Certifying the spin gap of a C₁₂H₁₂ non-Kekulé diradical with one square in the Hubbard model

The molecule is C₁₂H₁₂, with the SMILES [CH2]C=CC(=CC=C)C1=CC=C1[CH2]. Its 12 carbons, numbered in that order, have one π orbital each, and the 12 bonds are 1–2–…–7, 8–9–10–11–12, 4–8 and 8–11. The Hamiltonian is H = −t Σ hᵢⱼ + U Σ nᵢ↑nᵢ↓, where hᵢⱼ = Σσ (c†ᵢσ cⱼσ + h.c.) hops along a bond. Here t = 1 and U = 6, so energies are in units of t.

For 12 π electrons in this finite lattice model, E(S) is the lowest energy with total spin S. Which spin lies lowest, and by how much?

Bounds are rounded outwards (lower ones down, upper ones up). Gaps and ratios come from the rounded numbers.

The Hückel levels are ±2.357, ±1.791, ±1.414, ±0.913, ±0.636 and 0 (twice), so 12 free electrons leave an open shell, with two in the two orbitals at 0. That level is spanned by |1⟩ − |3⟩ + |5⟩ − |7⟩ and |1⟩ − |3⟩ + |8⟩ − |10⟩. Atoms 1, 3, 5, 7, 8, 10 and 12 form one sublattice, against five in the other, so Lieb's theorem gives S = 1, but not the size of the gap. The table has the first four of the seven possible spins.

S | multiplets | free electrons | E(S) ≤ (Lanczos vector)
0 | 226,512 | −14.22 | −4.732
1 | 382,239 | −14.22 | −4.859
2 | 196,625 | −12.95 | −4.374
3 | 44,044 | −11.12 | −3.683

The trial states suggest Δ = E(0) − E(1) ≈ 0.127, but a positive lower bound on Δ needs a lower bound on E(0) above −4.859. We minimize ⟨H⟩ over moments for which ⟨A†B⟩ is a positive semidefinite matrix, and verify the dual solution in interval arithmetic. The sector enters as ⟨A†Z⟩ = 0 for Z = Σnᵢ − 12 and the total Sᶻ − S and S⁺, which annihilate a multiplet's top state. Moments are averaged over particle–hole conjugation and the symmetry (1↔7, 2↔6, 3↔5). Rung 0 draws A and B from 1, cᵢσ, nᵢ, nᵢ↑nᵢ↓, cᵢ↑cᵢ↓ and the spins Sᵢ, and each later rung adds a family, all together with adjoints, spin-rotated images and i ↔ j.

rung | added | moments | seconds | E(0) ≥ | E(1) ≥ | Δ ≥ | Δ ≤
0 | – | 199 and 351 | 0.3 | −14.222 | −14.222 | −9.363 | 9.490
1 | nᵢ↓cᵢ↑ on the 12 atoms | 258 and 474 | 0.5 | −6.154 | −5.857 | −1.295 | 1.125
2 | Sᶻᵢcⱼ↑ + S⁻ᵢcⱼ↓ on the 12 bonds | 472 and 939 | 1.6 | −5.328 | −5.241 | −0.469 | 0.509
3 | Sᶻᵢcₖ↑ + S⁻ᵢcₖ↓ on the 13 pairs i, k two bonds apart | 857 and 1756 | 6.5 | −5.079 | −5.055 | −0.220 | 0.323
4 | Sᵢ×Sⱼ on the 12 bonds | 899 and 1889 | 8.1 | −5.076 | −5.051 | −0.217 | 0.319
5 | Sᶻᵢ(nⱼ↓ − ½)cⱼ↑ + S⁻ᵢ(nⱼ↑ − ½)cⱼ↓ on the 12 bonds | 1339 and 2830 | 19 | −4.975 | −4.978 | −0.116 | 0.246
6 | nᵢcⱼ↑ on the 12 bonds | 1895 and 4024 | 51 | −4.971 | −4.971 | −0.112 | 0.239

No rung proves Δ > 0: the last leaves 0.239 between the bounds on E(0), which is 1.9 times the expected gap. The differences of each rung's two lower bounds, −0.297, −0.087, −0.024, −0.025, 0.003 and 0.000 from rung 1 on, are only estimates, and rungs 1, 2, 3 and 4 have the sign opposite to the trial states'.

Fixing Sᶻ = 0 alone could never prove this order, since the triplet has such a component too. At rung 4 the bound with no condition on the spin is −5.109, against −5.076 for S = 0.

Some uncertified moments at rung 6, beside the symmetry-averaged trial states', are:

moment | S = 0, optimum | S = 0, trial | S = 1, optimum | S = 1, trial
⟨Sᶻ₁⟩ | 0.000 | 0.000 | 0.235 | 0.239
⟨Sᶻ₂⟩ | 0.000 | 0.000 | −0.112 | −0.136
⟨Sᶻ₃⟩ | 0.000 | 0.000 | 0.239 | 0.278
⟨Sᶻ₄⟩ | 0.000 | 0.000 | −0.138 | −0.180
⟨Sᶻ₈⟩ | 0.000 | 0.000 | 0.200 | 0.254
⟨Sᶻ₉⟩ | 0.000 | 0.000 | −0.099 | −0.154
⟨Sᶻ₁₀⟩ | 0.000 | 0.000 | 0.203 | 0.233
⟨Sᶻ₁₁⟩ | 0.000 | 0.000 | −0.100 | −0.131
⟨h₁₂⟩ | 0.881 | 0.930 | 0.904 | 0.937
⟨h₂₃⟩ | 0.767 | 0.675 | 0.737 | 0.686
⟨h₃₄⟩ | 0.747 | 0.778 | 0.739 | 0.714
⟨h₄₈⟩ | 0.699 | 0.364 | 0.699 | 0.648
⟨h₈₉⟩ | 0.709 | 0.788 | 0.686 | 0.653
⟨h₈,₁₁⟩ | 0.561 | 0.566 | 0.549 | 0.519
⟨h₉,₁₀⟩ | 0.786 | 0.634 | 0.801 | 0.810
⟨h₁₀,₁₁⟩ | 0.583 | 0.600 | 0.577 | 0.549
electrons per orbital at −0.913 | 1.491 | 1.419 | 1.487 | 1.473
electrons per orbital at −0.636 | 1.391 | 1.323 | 1.389 | 1.393
electrons per orbital at 0.000 | 1.000 | 1.000 | 1.000 | 1.000
electrons per orbital at 0.636 | 0.609 | 0.677 | 0.612 | 0.607

For other values of U the first rungs give these lower bounds on Δ.

U | E(1) ≤ | E(0) ≤ | difference | rung 1 | rung 2 | rung 3 | rung 4
1 | −11.623 | −11.495 | 0.128 | −0.366 | −0.129 | −0.073 | −0.072
2 | −9.504 | −9.312 | 0.192 | −0.733 | −0.270 | −0.157 | −0.156
4 | −6.569 | −6.389 | 0.180 | −1.197 | −0.447 | −0.239 | −0.236
8 | −3.812 | −3.720 | 0.092 | −1.233 | −0.432 | −0.178 | −0.174
16 | −2.006 | −1.964 | 0.042 | −0.837 | −0.269 | −0.076 | −0.071